The best shape of cluster for the t–J–V model on the lonsdaleite lattice at n = 7/8

Spin-½ electrons move on an infinite three-dimensional lattice with sites A, B, C and D in each cell, and the operators c are projected so that no site is doubly occupied. Each cell's bonds, with the far end's cell offset in brackets, are of two types:
  α: A–B, C–D
  β: B–C, C–B(1,0,0), C–B(0,1,0), D–A(0,0,1), D–A(1,0,1), D–A(0,1,1)
Each site has four bonds.

  H = Σ_bonds [−t T_ij + V n_i n_j + J(S_i·S_j − (1/4) n_i n_j)],

with T_ij = Σ_σ (c†_iσ c_jσ + h.c.), n_i = n_i↑ + n_i↓ and S_i the spin at i. Here t = 1, V = 0.5 and J = 0.4. There are n = 7/8 electrons per site, or 7/2 per cell, and e is the ground-state energy per site.

Which of these clusters of five sites gives the highest lower bound on e? Sites are named by position, so B100 is site B of cell (1,0,0).
  (a) A000 B000 C000 D000 A001
  (b) A010 B010 C010 C100 B110
  (c) A000 B000 C000 D000 B010
  (d) B000 C000 D000 A001 B010
  (e) B010 C010 D010 C100 B110
  (f) C000 D000 B010 C010 A011
  (g) A000 B000 C000 A010 B010
  (h) A000 B000 C000 B010 B100
  (i) B000 C000 D000 B010 B100

Bounds are rounded outwards (lower ones down, upper ones up), and a tiny safety margin can shift even round values. Gaps come from the printed numbers.

Averaging a ground state over the lattice's symmetries keeps its energy and gives equivalent terms equal means. All sites are equivalent. So if a cluster operator h has the same total coefficient, for each type of term, as one cell of H − μ Σ n_i, then 4e − 3.5μ = ⟨h⟩, which is at least the lowest level λ of h over all sectors of particle number and Sᶻ. Each bound has its own best μ, and a cluster's means refer to a mixture of the lowest states of h with the right density. A cell has two α bonds and six β bonds, so with the sites numbered as listed, equal weights are:
cluster | bonds | shape | weight of a bond (α, β) | of a site
(a) | α 12 34, β 23 45 | path | 1, 3 | 4/5
(b) | α 12, β 23 35 45 | path | 2, 2 | 4/5
(c) | α 12 34, β 23 35 | tree | 1, 3 | 4/5
(d) | α 23, β 12 25 34 | tree | 2, 2 | 4/5
(e) | α 23, β 12 25 45 | tree | 2, 2 | 4/5
(f) | α 12, β 13 25 34 | path | 2, 2 | 4/5
(g) | α 12 45, β 23 35 | path | 1, 3 | 4/5
(h) | α 12, β 23 34 35 | tree | 2, 2 | 4/5
(i) | α 23, β 12 24 25 | star | 2, 2 | 4/5

Upper bounds come from trial states. Uncorrelated sites, filled at random, have energy 0.6125. A Fermi sea with one fixed spin direction on each site in a doubled cell (a net spin of 0.06 per site, densities that differ by up to 0.57 on equivalent sites) gives e ≤ 0.2413. Separate rods holding 3/4 of the bonds, in matrix-product states of bond dimension 120, give e ≤ 0.1529. A gap is the distance from a lower bound to 0.1529, relative to the energy 0.6125 − 0.1529 = 0.4596 gained over the uncorrelated sites.

Each bound is at its best μ. N lists the particle numbers in one optimal mixture, with uncertified probabilities.
cluster | equal weights | optimized weights | gap | N | seconds
(a) | −0.3264 | −0.2377 | 85% | 4 (0.625), 5 (0.375) | 0.1
(b) | −0.2680 | −0.1948 | 76% | 4 (0.625), 5 (0.375) | 0.1
(c) | −0.4285 | −0.1310 | 62% | 4 (0.625), 5 (0.375) | 0.1
(d) | −0.2887 | −0.1275 | 61% | 4 (0.625), 5 (0.375) | 0.1
(e) | −0.2887 | −0.1280 | 61% | 4 (0.625), 5 (0.375) | 0.1
(f) | −0.2680 | −0.1948 | 76% | 4 (0.625), 5 (0.375) | 0.1
(g) | −0.4276 | −0.1928 | 75% | 4 (0.625), 5 (0.375) | <0.1
(h) | −0.2887 | −0.1522 | 66% | 4 (0.625), 5 (0.375) | 0.1
(i) | −0.3126 | −0.0876 | 52% | 4 (0.625), 5 (0.375) | <0.1

Cluster (i) is best after optimization, while with equal weights (b) and (f) tie for best. Reweighting helps (c) most, by 0.2975.

The weights of (a), at μ = 4.59, round to
  h = −2 T_34 − 2.85 T_23 − 3.15 T_45 + 0.01 S_1·S_2 + 0.79 S_3·S_4 + 1.21 S_2·S_3 + 1.19 S_4·S_5 + 1.32 n_1 n_2 − 0.52 n_3 n_4 + 1.06 n_2 n_3 + 1.34 n_4 n_5 − 1.32 n_1 − 4.39 n_2 − 4.2 n_3 − 4.78 n_4 − 3.67 n_5.
With 0, 1, 2, … electrons the lowest levels are about 0.00, −8.52, −15.20, −16.80, −17.017, −17.017. The proved minimum gives e ≥ [−17.0168 + 4.59 × 3.5]/4 ≥ −0.2380. A separate certificate, not shown, has less rounded coefficients, and its own minimum over all particle numbers gives −0.2377.

The weights of (d), at μ = 4.71, round to
  h = −2 T_23 − 4.76(T_12 + T_25)/2 − 1.24 T_34 + 0.8 S_2·S_3 + 2.4(S_1·S_2 + S_2·S_5)/2 + 0.8 n_2 n_3 + 0.31(n_1 n_2 + n_2 n_5)/2 + 2.09 n_3 n_4 − 3.77(n_1 + n_5)/2 − 6.3 n_2 − 5.55 n_3 − 3.22 n_4.
The levels are about 0.00, −9.09, −14.34, −16.46, −16.997, −16.994. The proved minimum gives e ≥ [−16.9973 + 4.71 × 3.5]/4 ≥ −0.1281. A separate certificate with less rounded coefficients gives −0.1275.

For (i), at μ = 4.7, h is the sum over rows of the coefficient times the average of the operators.
operators | equal share | mean at equal shares (uncertified) | optimized coefficient, rounded
n_i, total −18.8:
  n_1, n_4, n_5 | 3/5 | 0.94 | −6.6
  n_2 | 1/5 | 0.62 | −10
  n_3 | 1/5 | 0.94 | −2.2
The terms that leave no choice add −2 T_23 − 6(T_12 + T_24 + T_25)/3 + 0.8 S_2·S_3 + 0.8 n_2 n_3 + 2.4(S_1·S_2 + S_2·S_4 + S_2·S_5)/3 + 2.4(n_1 n_2 + n_2 n_4 + n_2 n_5)/3.
The levels are about 0.00, −11.69, −14.40, −15.57, −16.800, −16.800. The proved minimum gives e ≥ [−16.8001 + 4.7 × 3.5]/4 ≥ −0.0876. Equal weights let ⟨n_3⟩ exceed ⟨n_2⟩ by 0.32, and the optimum brings both to about 0.88.

The gap 0.2405 of (i) splits among the terms of H by the difference of their uncertified means:
term | coefficient per site | mean in the bound | in the best trial state | part of the gap
T_ij on α bonds | −0.5 | 0.2500 | 0.1249 | 0.0626
T_ij on β bonds | −1.5 | 0.2500 | 0.1715 | 0.1178
S_i·S_j on α bonds | 0.2 | −0.2344 | −0.1063 | 0.0256
n_i n_j on α bonds | 0.2 | 0.7500 | 0.7583 | 0.0017
S_i·S_j on β bonds | 0.6 | −0.2344 | −0.1845 | 0.0299
n_i n_j on β bonds | 0.6 | 0.7500 | 0.7549 | 0.0029

Two shapes can share H, each adding its own λ. Pairing (i) with (a), (b), (c), (d), (e), (f), (g) or (h) gains nothing at this precision.

Result: −0.0876 ≤ e ≤ 0.1529, a gap of 52%. The lower bound comes from cluster (i), as worked above. The best mean-field energy found, 0.2413, is too high by 0.0884 to 0.3289.

With J and V set to zero, the optimized bounds become (a) −0.5001, (b) −0.5001, (c) −0.5001, (d) −0.5001, (e) −0.5001, (f) −0.5001, (g) −0.5001, (h) −0.5001 and (i) −0.5001, so now (a), (b), (c), (d), (e), (f), (g), (h) and (i) tie for best.